A band-filling lower bound for the Hubbard model on the chain at n = 2/3

Spin-½ electrons move on an infinite one-dimensional lattice. The bonds are j–(j+1). Each site has two bonds.

  H = −Σ_bonds t T_ij + Σ_sites U d_i,

with T_ij = Σ_σ (c†_iσ c_jσ + h.c.), n_i = n_i↑ + n_i↓ and d_i = n_i↑ n_i↓. Here t = 1 and U = 2. There are n = 2/3 electrons per site, and e is the ground-state energy per site. How well does Pauli's principle for the Hubbard operators bound e?

Bounds are rounded outwards (lower ones down, upper ones up). Gaps and percentages come from the printed numbers.

All sites are equivalent, so a ground state averaged over lattice symmetries and spin rotations has ⟨n_iσ⟩ = 1/3. Split c_σ into ξ_σ = c_σ(1 − n_−σ) and η_σ = c_σ n_−σ. Their mean anticommutators are 2/3 and 1/3, with no cross term. On a site Σ_σ η†η = 2d and ξ†η = 0, so for any μ and λ, H − μN is a quadratic form in (ξ, η). Each level ε of the hopping matrix gives it the block [[ε − μ, ε − λ], [ε − λ, ε − μ + 1]]. Since 0 ≤ A†A ≤ {A, A†} for any sum A of these operators, the matching block of occupations lies between 0 and diag(2/3, 1/3). Its least energy f is the sum of the negative eigenvalues of that diagonal matrix times the form's block. They solve E² − τE + D = 0, with τ the product's trace and D its determinant. With both spins,
  e ≥ (2/3)μ + 2 avg f(ε),
where avg is the mean over the levels.

The band is ε = −2 cos k. Let w sum the products of t over the walks of j steps from the origin to each site. By j:
    1: 1 on (−1), (1). Σw² = 2.
    2: 2 on (0); 1 on (−2), (2). Σw² = 6.
    3: 3 on (−1), (1); 1 on (−3), (3). Σw² = 20.
    4: 6 on (0); 4 on (−2), (2); 1 on (−4), (4). Σw² = 70.
    5: 10 on (−1), (1); 5 on (−3), (3); 1 on (−5), (5). Σw² = 252.
    6: 20 on (0); 15 on (−2), (2); 6 on (−4), (4); 1 on (−6), (6). Σw² = 924.
The moment M_j = avg ε^j is (−1)^j w at the start, and M_2j = Σw². So M_2 = 2, M_4 = 6, M_6 = 20 and M_8 = 70, and odd ones vanish.

A site's |t| add up to 2, so x = ε/2 lies in [−1, 1], and any polynomial p(x) ≤ f there gives a bound. It suffices that p ≤ 0, p ≤ τ and p² − τp + D ≥ 0, which exact root isolation confirms. The mean of x^j is M_j/2^j.
  μ = −0.2, λ = −0.7: τ = ε + 8/15, D = −1/18, p = −0.623x² + 0.667x − 0.214, and −2/15 + 2(−0.214 − 0.623 × 0.5) gives e ≥ −1.1844.
  μ = −0.8, λ = −1.3: τ = ε + 17/15, D = −1/18, p = −0.171x⁴ + 0.37x³ − 0.274x² + 0.104x − 0.05, and −8/15 + 2(−0.05 − 0.274 × 0.5 − 0.171 × 0.375) gives e ≥ −1.0356.
  μ = −0.7, λ = −1.1: τ = ε + 31/30, D = (2/45)ε − 1/225, p = 0.292x⁶ − 0.286x⁵ − 0.478x⁴ + 0.758x³ − 0.336x² + 0.056x − 0.007, and −7/15 + 2(−0.007 − 0.336 × 0.5 − 0.478 × 0.375 + 0.292 × 0.3125) gives e ≥ −0.9927.
For the last, with each entry rounded from its exact value:
ε | τ | D | roots | f | p
−2 | −0.967 | −0.093 | −1.055, 0.088 | −1.055 | −1.057
−1.5 | −0.467 | −0.071 | −0.588, 0.121 | −0.588 | −0.589
−1 | 0.033 | −0.049 | −0.205, 0.238 | −0.205 | −0.230
−0.5 | 0.533 | −0.027 | −0.046, 0.579 | −0.046 | −0.055
0 | 1.033 | −0.004 | −0.004, 1.038 | −0.004 | −0.007
0.5 | 1.533 | 0.018 | 0.012, 1.522 | 0 | −0.004
1 | 2.033 | 0.040 | 0.020, 2.013 | 0 | −0.003
1.5 | 2.533 | 0.062 | 0.025, 2.509 | 0 | −0.001
2 | 3.033 | 0.084 | 0.028, 3.005 | 0 | −0.001

Upper bounds come from trial states. Uncorrelated sites, filled at random so as to minimize just the on-site terms, have energy 0. A Hartree–Fock state with no appreciable local spins and about equal densities on all sites gives e ≤ −0.8804. Matrix-product states of bond dimension 16, 40 and 100 give e ≤ −0.9220, −0.9259 and −0.9266. A gap is the distance from a lower bound to −0.9266, relative to the energy 0.9266 gained over the uncorrelated sites.

Higher degrees use longer walks:
highest degree allowed | μ | λ | lower bound | gap | seconds
2 | −0.2 | −0.7 | −1.1844 | 28% | 0.3
4 | −0.8 | −1.3 | −1.0356 | 12% | 0.3
6 | −0.7 | −1.1 | −0.9927 | 7.1% | 0.2
8 | −0.67 | −1.08 | −0.9874 | 6.6% | 0.3
12 | −0.69 | −1.11 | −0.9821 | 6.0% | 0.5
16 | −0.69 | −1.1 | −0.9815 | 5.9% | 0.5
24 | −0.68 | −1.1 | −0.9813 | 5.9% | 0.9

Bounding the two parts of H separately gives −1.1054 for the free band (at degree 24) and 0 for the on-site term, a gap of 19%. The table's last row closes 69% of that. With λ = μ, so that no multiple of ξ†η = 0 is added to H − μ Σ c†c, degree 24 gives −1.0533 in place of −0.9813.

Anderson's bound instead spreads one cell of H − μN over equivalent terms of an operator h on the sites 0 1 2 3 4 5, numbered from 1, and takes its lowest level over all particle numbers. The best weights, at μ = −0.31, round to
  h = −0.17(T_12 + T_56)/2 − 0.5(T_23 + T_45)/2 − 0.33 T_34 + 0.1(d_1 + d_6)/2 + 0.67(d_2 + d_5)/2 + 1.23(d_3 + d_4)/2 − 0.02(n_1 + n_6)/2 + 0.1(n_2 + n_5)/2 + 0.23(n_3 + n_4)/2.
With 0, 1, 2, … electrons the lowest levels are about 0.00, −0.37, −0.63, −0.71, −0.772, −0.769, −0.744, −0.62, −0.47, −0.01, 0.52, 1.48, 2.62. The proved minimum gives e ≥ −0.7716 − 0.31 × 2/3 ≥ −0.9783. A separate certificate, not shown, has less rounded coefficients, and its own minimum over all particle numbers gives −0.9782.
Below, n varies, and new upper bounds are from mean-field states.
n | separate parts | degree 24 | cluster | upper bound
1/4 | −0.4885 | −0.4849 | −0.4833 | −0.4559
1/2 | −0.9026 | −0.8538 | −0.8395 | −0.7753
2/3 | −1.1054 | −0.9813 | −0.9782 | −0.9266
3/4 | −1.1792 | −1.0041 | −0.9925 | −0.8950
1 | −1.2764 | −0.9029 | −0.9017 | −0.7825
The cluster beats the degree-24 bound in every row.

Result: −0.9782 ≤ e ≤ −0.9266, a gap of 5.6%. The lower bound comes from the separate certificate for the cluster. The best mean-field energy found, −0.8804, is too high by 0.0462 to 0.0978.